Choosing moments to bound the energy of a seven-site cluster with 12 bonds in the Hubbard model

The seven sites have one orbital each, and the 12 bonds are 1–2–…–7, 1–4, 1–6, 2–5, 2–6, 3–5 and 3–6. The Hamiltonian is H = −t Σ hᵢⱼ + U Σ nᵢ↑nᵢ↓, where hᵢⱼ = Σσ (c†ᵢσ cⱼσ + h.c.) hops along a bond. Here t = 1 and U = 12, so energies are in units of t.

E₀ is the lowest energy of this finite lattice model with nine electrons. Which of 11 families of constraints raise a lower bound on it most cheaply?

Bounds are rounded outwards (lower ones down, upper ones up). Unless stated otherwise, gaps and percentages come from the printed numbers.

The one-electron levels are −3.787, −0.746, −0.313, 0, 1, 1.371 and 2.475, so nine free electrons leave an open shell, with one in the orbital at 1, at a total of −8.69. With the interaction, the best determinant found gives E₀ ≤ 19.2814, and a Lanczos vector of spin 1/2 over 735 determinants gives E₀ ≤ 18.4011. Their difference, 0.8803, serves as the correlation energy.

A ground state chosen with total Sᶻ = ½ makes the matrix ⟨A†B⟩ positive semidefinite for A, B in any list of operators, and has ⟨A†(Σnᵢ − 9)⟩ = ⟨A†(Sᶻ − ½)⟩ = 0, so the least ⟨H⟩ under these conditions is a lower bound. The first list has 1, cᵢσ, nᵢ, nᵢ↑nᵢ↓, cᵢ↑cᵢ↓, the spins Sᵢ and their adjoints. Averaging over the symmetry (3↔5) leaves 223 unknown moments, and the bound is 15.3368. No state has the optimal moments found. They make site 6 empty, single and double with probabilities p₀ = 0.000, p₁ = 1.000 and p₂ = 0.000, for which Cauchy–Schwarz limits √(⟨h₁₆⟩² + ⟨h₂₆⟩² + ⟨h₃₆⟩² + ⟨h₅₆⟩² + ⟨h₆₇⟩²) to √(8p₁)(√p₀ + √p₂) = 0.00, yet they have √(0.575² + 0.968² + 0.424² + 0.424² + 1.460²) = 1.94.

At site 1 the equations of motion are
  [c₁↑, H] = −c₂↑ − c₄↑ − c₆↑ + 12n₁↓c₁↑,
  [n₁↓c₁↑, H] = 12n₁↓c₁↑ − (n₁↓c₂↑ − S⁻₁c₂↓ + c†₂↓c₁↑c₁↓) − (n₁↓c₄↑ − S⁻₁c₄↓ + c†₄↓c₁↑c₁↓) − (n₁↓c₆↑ − S⁻₁c₆↓ + c†₆↓c₁↑c₁↓).
They suggest some of these 11 candidates, each taken together with adjoints, spin-rotated images and i ↔ j:
- Hubbard operators: nᵢ↓cᵢ↑ on the 7 sites
- hops: Σσ c†ᵢσ cⱼσ on the 12 bonds
- singlet pairs: cᵢ↑cⱼ↓ − cᵢ↓cⱼ↑ on the 12 bonds
- spin-dressed electrons: Sᶻᵢcⱼ↑ + S⁻ᵢcⱼ↓ on the 12 bonds
- pair-dressed holes: c†ⱼ↓cᵢ↑cᵢ↓ on the 12 bonds
- spin twists: Sᵢ×Sⱼ on the 12 bonds
- spin-dressed Hubbard operators: Sᶻᵢ(nⱼ↓ − ½)cⱼ↑ + S⁻ᵢ(nⱼ↑ − ½)cⱼ↓ on the 12 bonds
- distant spin dressings: Sᶻᵢcₖ↑ + S⁻ᵢcₖ↓ on the 8 pairs i, k two bonds apart
- distant pairs: cᵢσ cₖσ′ on the 8 pairs i, k two bonds apart
- two-site density matrices: ρ ⪰ 0 on the 12 bonds
- three-site density matrices: ρ ⪰ 0 on the 22 connected triples

Each round tries every candidate left. The table gives the share of the remaining gap that it closes, and in brackets the moments that it adds. Of those that close at least 2% and a third of the round's largest share, the best per added moment is kept. A row ends when its family is kept, and too large means over 3500 moments. We stop after six rounds. Figures for sets whose bounds aren't printed use unrounded values.

candidate | round 1 | round 2 | round 3 | round 4 | round 5 | round 6
Hubbard operators | 69% (94)
hops | 11% (233) | <0.1% (199) | <0.1% (199) | 1% (143) | 5% (110) | 10% (110)
singlet pairs | 15% (99) | 0.1% (82) | 0% (82) | 0% (82) | 0% (82) | 0% (82)
spin-dressed electrons | 0% (513) | 69% (590) | 41% (590)
pair-dressed holes | 37% (415) | 9% (531) | 8% (531) | 19% (822) | 20% (1003) | too large
spin twists | 0% (122) | 0% (122) | 0.2% (122) | 0.2% (100) | <0.1% (77) | 0.2% (55)
spin-dressed Hubbard operators | 1% (584) | 52% (590) | 17% (590) | 40% (807) | 50% (1056)
distant spin dressings | 0% (283) | 17% (345) | 22% (345) | 44% (672)
distant pairs | 1% (182) | 0.1% (158) | 5% (158) | 1% (158) | 0% (133) | 0% (133)
two-site density matrices | 35% (52) | 54% (0)
three-site density matrices | 67% (2356) | 67% (2268) | 29% (2268) | 27% (1874) | 25% (1734) | too large

round | added | moments | largest block | seconds for the kept set | E₀ ≥ | gap/correlation energy
1 | Hubbard operators | 317 | 17 | 0.1 | 17.4363 | 110%
2 | two-site density matrices | 317 | 17 | 0.2 | 17.9529 | 51%
3 | spin-dressed electrons | 907 | 29 | 0.8 | 18.1362 | 30%
4 | distant spin dressings | 1579 | 41 | 3.4 | 18.2537 | 17%
5 | spin-dressed Hubbard operators | 2635 | 58 | 12 | 18.3274 | 8.4%
6 | hops | 2745 | 58 | 12 | 18.3349 | 7.5%

The spin-dressed electrons work together with the Hubbard operators: they raise the bound by under 0.001 in round 1, but by 0.665 in round 2. Once the two-site density matrices are in, the gain from three-site density matrices falls from 0.648 to 0.131. Leaving one family out of the final set multiplies its gap by 13 (Hubbard operators), 1.10 (two-site density matrices), 4.0 (spin-dressed electrons), 2.3 (distant spin dressings), 2.1 (spin-dressed Hubbard operators) and 1.11 (hops).

Here are some uncertified moments of the optima found, beside the symmetry-averaged trial state's. Spin correlations are left out where the energy needn't fix them yet.

moment | round 1 | round 2 | round 6 | trial state
⟨n₁⟩ | 1.450 | 1.310 | 1.406 | 1.409
⟨n₂⟩ | 1.197 | 1.220 | 1.256 | 1.268
⟨n₃⟩ | 1.221 | 1.248 | 1.278 | 1.278
⟨n₄⟩ | 1.327 | 1.342 | 1.409 | 1.422
⟨n₆⟩ | 1.302 | 1.329 | 1.269 | 1.263
⟨n₁↑n₁↓⟩ | 0.456 | 0.318 | 0.413 | 0.416
⟨n₂↑n₂↓⟩ | 0.203 | 0.225 | 0.261 | 0.274
⟨n₃↑n₃↓⟩ | 0.224 | 0.252 | 0.282 | 0.282
⟨n₄↑n₄↓⟩ | 0.334 | 0.351 | 0.416 | 0.430
⟨n₆↑n₆↓⟩ | 0.304 | 0.340 | 0.285 | 0.280
⟨h₁₂⟩ | 0.697 | 0.616 | 0.503 | 0.506
⟨h₁₄⟩ | 0.807 | 0.571 | 0.854 | 0.867
⟨h₁₆⟩ | 0.498 | 0.698 | 0.534 | 0.511
⟨h₂₃⟩ | 0.380 | 0.389 | 0.362 | 0.354
⟨h₂₆⟩ | 0.531 | 0.541 | 0.592 | 0.605
⟨S₁·S₂⟩ | – | – | −0.045 | −0.051
⟨S₁·S₄⟩ | – | – | −0.151 | −0.156
⟨S₁·S₆⟩ | – | – | −0.051 | −0.048
⟨S₂·S₃⟩ | – | – | 0.050 | 0.036

The mean occupations per one-electron orbital, each rounded on its own, are:

level | round 1 | round 2 | round 6 | trial state
−3.787 | 1.999 | 1.990 | 1.960 | 1.951
−0.746 | 1.986 | 1.839 | 1.679 | 1.656
−0.313 | 1.856 | 1.553 | 1.776 | 1.777
0.000 | 1.243 | 1.587 | 1.488 | 1.526
1.000 | 0.843 | 0.999 | 0.999 | 1.000
1.371 | 0.713 | 0.665 | 0.681 | 0.671
2.475 | 0.360 | 0.367 | 0.417 | 0.419

With the multipliers checked in interval arithmetic, the families kept give 18.3349 ≤ E₀ ≤ 18.4011. For other values of U, here is the bracket with the first list and Hubbard operators, and the share of it that one more family closes. Families that would need 1800 moments or more in the original model are left out.

U | −8 | −2 | 1 | 2 | 4 | 8 | 16
E₀ ≤ | −36.514 | −14.807 | −5.928 | −3.346 | 1.410 | 10.104 | 26.561
E₀ ≥ | −37.767 | −15.190 | −5.996 | −3.552 | 0.915 | 9.272 | 25.530
hops | 0% | 0% | 0% | 0% | 0% | 0% | 0%
singlet pairs | 0% | 0% | 0% | 0% | 0% | 0.1% | 0.1%
spin-dressed electrons | 14% | 37% | 75% | 72% | 69% | 69% | 69%
pair-dressed holes | 21% | 32% | 31% | 24% | 20% | 13% | 7%
spin twists | 0% | 0% | 0% | 0% | 0% | 0% | 0%
spin-dressed Hubbard operators | 7% | 12% | 38% | 37% | 38% | 47% | 55%
distant spin dressings | 2% | 5% | 30% | 28% | 21% | 19% | 16%
distant pairs | 0% | 0% | 0% | 0% | 0% | 0% | 0.1%
two-site density matrices | 20% | 29% | 34% | 37% | 44% | 52% | 54%